Boundary terms in a cluster bound for the site-dependent Hubbard model on a two-dimensional net with four-rings, hexagons and six sites per cell at n = 1

Spin-½ electrons move on an infinite two-dimensional lattice with sites A, B, C, D, E and F in each cell. Each cell's bonds, with the far end's cell offset in brackets, are of four types:
  α: A–B, D–E
  β: A–D, B–E, D–A(1,0), E–B(1,0)
  γ: B–C, D–C(1,−1)
  δ: E–F, F–A(0,1)
Coordination numbers are 4 for A, B, D and E, and 2 for C and F.

  H = −Σ_bonds t T_ij + Σ_sites (U/2) q_i²,

with T_ij = Σ_σ (c†_iσ c_jσ + h.c.) and q_i = n_i − 1. Here t = 1; U = −4 on A, C and E; U = 12 on B, D and F. There is n = 1 electron per site, and e is the ground-state energy per site.

Take the cluster A01 D01 E01 C10 F10 A11, with sites numbered 1 to 6 in that order. Sites are named by position, so B10 is site B of cell (1,0). Which equalities between the means of equivalent operators raise its lower bound on e most, starting from equal weights?

Bounds are rounded outwards (lower ones down, upper ones up). Gaps and percentages come from the printed numbers.

Averaging a ground state over the lattice's symmetries keeps its energy and gives equivalent terms equal means. The equivalent sites are A ~ E and B ~ D. So if a cluster operator h has the same total coefficient, for each type of term, as one cell of H, then 6e = ⟨h⟩, which is at least the lowest level λ of h over all sectors of particle number and Sᶻ. Particle–hole symmetry makes a chemical potential unnecessary. A cluster's means refer to the lowest state of h, or to a mixture if there are several. The cluster has the bonds α 23, β 12 26, γ 24, δ 56. Equal weights give
  h = −2(T_12 + T_23 + T_24 + T_26 + T_56) − (4/3)(q_1² + q_3² + q_6²) + 12 q_2² − 2 q_4² + 6 q_5²,
and e ≥ −1.5925. The largest sector has 400 states. Some of the means that should agree are (uncertified)
  q_1² 0.721, q_3² 0.721, q_6² 0.397;
  T_12 0.852, T_26 0.723.

Upper bounds come from trial states. Uncorrelated sites, filled at random so as to minimize just the on-site terms, have energy −1. A BCS state (on-site pair amplitudes up to 0.47, local spins up to 0.48, a net spin of 0.08 per site, densities that differ by up to 1.52 on equivalent sites) gives e ≤ −1.2213. Separate strips holding 9/10 of the bonds, in matrix-product states of bond dimension 120, give e ≤ −1.2211. A gap is the distance from a lower bound to −1.2213, relative to the energy −1 + 1.2213 = 0.2213 gained over the uncorrelated sites.

If operators O₁ and O₂ are equivalent in the lattice, a multiple of O₁ − O₂ may be added to h, and the best one forces ⟨O₁⟩ = ⟨O₂⟩. We write S_i for the spin at i, X_ij = Σ_σ (c†_iσ c_jσ + h.c.)(n_i,−σ − ½) and R_kij = c†_k↑ c†_k↓ (c_i↓ c_j↑ + c_j↓ c_i↑) + h.c. For the five types of operator whose means disagree most, among simple ones on up to three orbitals, imposing just the most violated relation gives
  q_1² T_23 − q_6² T_23, with mean 0.463: e ≥ −1.5557;
  X_63 − X_31, with mean 0.391: e ≥ −1.5621;
  q_1² T_24 − q_6² T_24, with mean 0.358: e ≥ −1.5635;
  q_3² − q_6², with mean 0.324: e ≥ −1.5585;
  q_1² T_26 − q_6² T_12, with mean 0.279: e ≥ −1.5770.
Each step below makes such trials and keeps the best, reoptimizing all coefficients. An arrow is a translation, and ~ another symmetry.
step | O₁ | O₂ | their sites | ⟨O₁⟩, ⟨O₂⟩ before | both after | lower bound | its rise as a share of the starting gap
1 | q_1² T_23 | q_6² T_23 | A01 D01 E01 ~ A11 D01 E01 | 0.732, 0.269 | 0.357 | −1.5557 | 10%
2 | q_3² | q_6² | E01 ~ A11 | 0.839, 0.497 | 0.727 | −1.5354 | 5.5%
3 | q_4² T_12 | q_4² T_26 | C10 A01 D01 ~ C10 D01 A11 | 0.797, 0.657 | 0.716 | −1.5329 | 0.7%
4 | q_1² | q_6² | A01 → A11 | 0.771, 0.723 | 0.729 | −1.5306 | 0.6%
5 | X_63 | X_31 | A11 E01 ~ E01 A01 | −0.195, −0.242 | −0.210 | −1.5281 | 0.7%
6 | q_4² S_2·S_6 | q_4² S_1·S_2 | C10 D01 A11 ~ C10 A01 D01 | −0.133, −0.160 | −0.143 | −1.5248 | 0.9%
7 | q_6² T_12 | q_1² T_26 | A11 A01 D01 ~ A01 D01 A11 | 0.660, 0.645 | 0.650 | −1.5244 | 0.1%
8 | X_63 | X_36 | A11 E01 ~ E01 A11 | −0.211, −0.228 | −0.216 | −1.5239 | 0.1%
9 | q_4 q_6 | q_1 q_4 | C10 A11 ~ A01 C10 | −0.130, −0.167 | 0.335 | −1.5239 | 0%
10 | R_136 | R_613 | A01 E01 A11 ~ A11 A01 E01 | −0.051, −0.065 | −0.277 | −1.5239 | 0%

At step 6 the largest mismatch, 0.064 between q_1 q_4 and q_4 q_6, would have gained almost nothing, against 0.0033 for the one kept. Steps 1, 3, 5, 6, 7, 8, 9 and 10 bring in operators that h did not contain. Rounded to three decimals, the final certificate adds to h
  −0.28(q_1² T_23 − q_6² T_23) + 0.225(q_3² − q_6²) − 0.156(q_4² T_12 − q_4² T_26) + 1.737(q_1² − q_6²) + 0.302(X_63 − X_31) + 1.678(q_4² S_2·S_6 − q_4² S_1·S_2) + 0.259(q_6² T_12 − q_1² T_26) + 0.376(X_63 − X_36) − 0.001(q_4 q_6 − q_1 q_4) + 0.02(R_136 − R_613).
With 0, 1, 2, … electrons the lowest levels are about 12.00, −1.11, −7.65, −9.143, −9.143, −9.143, −9.142, −9.143, −9.143, −9.143, −7.65, −1.11, 12.00. The proved minimum gives e ≥ −9.1431/6 ≥ −1.5239.

Optimizing the weights of H's terms imposes 3 relations and gives −1.5331. Whole families, with P_ij = c†_i↑ c†_i↓ c_j↓ c_j↑ + h.c., Y_ij = Σ_σ (c†_iσ c_jσ + h.c.)(n_i,−σ − n_j,−σ)² and S_ij = ½ c†_i σ c_j + h.c. (σ being the Pauli matrices), add to that:
family | more relations | lower bound | share of that gap closed
+ q_k² S_i·S_j | 12 | −1.5254 | 2.5%
+ X_ij | 6 | −1.5260 | 2.3%
+ S_i·S_j | 3 | −1.5264 | 2.1%
+ q_k² T_ij | 5 | −1.5300 | 1.0%
+ q_i² q_j² | 3 | −1.5302 | 0.9%
+ P_ij | 3 | −1.5304 | 0.9%
+ S_k·S_ij | 7 | −1.5312 | 0.6%
+ q_i q_j | 3 | −1.5318 | 0.4%
+ Y_ij | 1 | −1.5321 | 0.3%
+ R_kij | 7 | −1.5325 | 0.2%
+ q_k T_ij | 7 | −1.5329 | 0.1%
+ the families on up to two orbitals together | 19 | −1.5236 | 3.0%
+ the families on up to three orbitals together | 57 | −1.5227 | 3.3%
The first eight families' largest mismatches at the optimized weights are q_3² S_2·S_6 −0.108 against q_3² S_1·S_2 −0.167; X_63 −0.143 against X_13 −0.259; S_2·S_6 −0.116 against S_1·S_2 −0.165; q_1² T_23 0.737 against q_6² T_23 0.671; q_3² q_6² 0.486 against q_1² q_3² 0.456; P_13 0.100 against P_36 0.044; S_2·S_36 −0.325 against S_2·S_13 −0.343; q_1 q_3 0.252 against q_3 q_6 0.195.
The last row took 5 s from a warm start, and the ten chosen relations reach 98% of its gain over their starting point.

The gap 0.3014 of the best bound splits among the terms of H by the difference of their uncertified means:
term | coefficient per site | mean in the bound | in the best trial state | part of the gap
q_i² on A and E | −2/3 | 0.731 | 0.909 | −0.119
q_i² on B and D | 2 | 0.202 | 0.068 | −0.268
q_i² on C | −1/3 | 0.847 | 0.960 | −0.038
q_i² on F | 1 | 0.067 | 0.039 | −0.028
T_ij on α bonds | −1/3 | 0.862 | 0.312 | 0.183
T_ij on β bonds | −2/3 | 0.800 | 0.271 | 0.353
T_ij on γ bonds | −1/3 | 0.667 | 0.264 | 0.134
T_ij on δ bonds | −1/3 | 0.545 | 0.292 | 0.084

Result: −1.5227 ≤ e ≤ −1.2213, a gap of 136%. The lower bound comes from adding the families on up to three orbitals together, by a separate certificate that is not shown.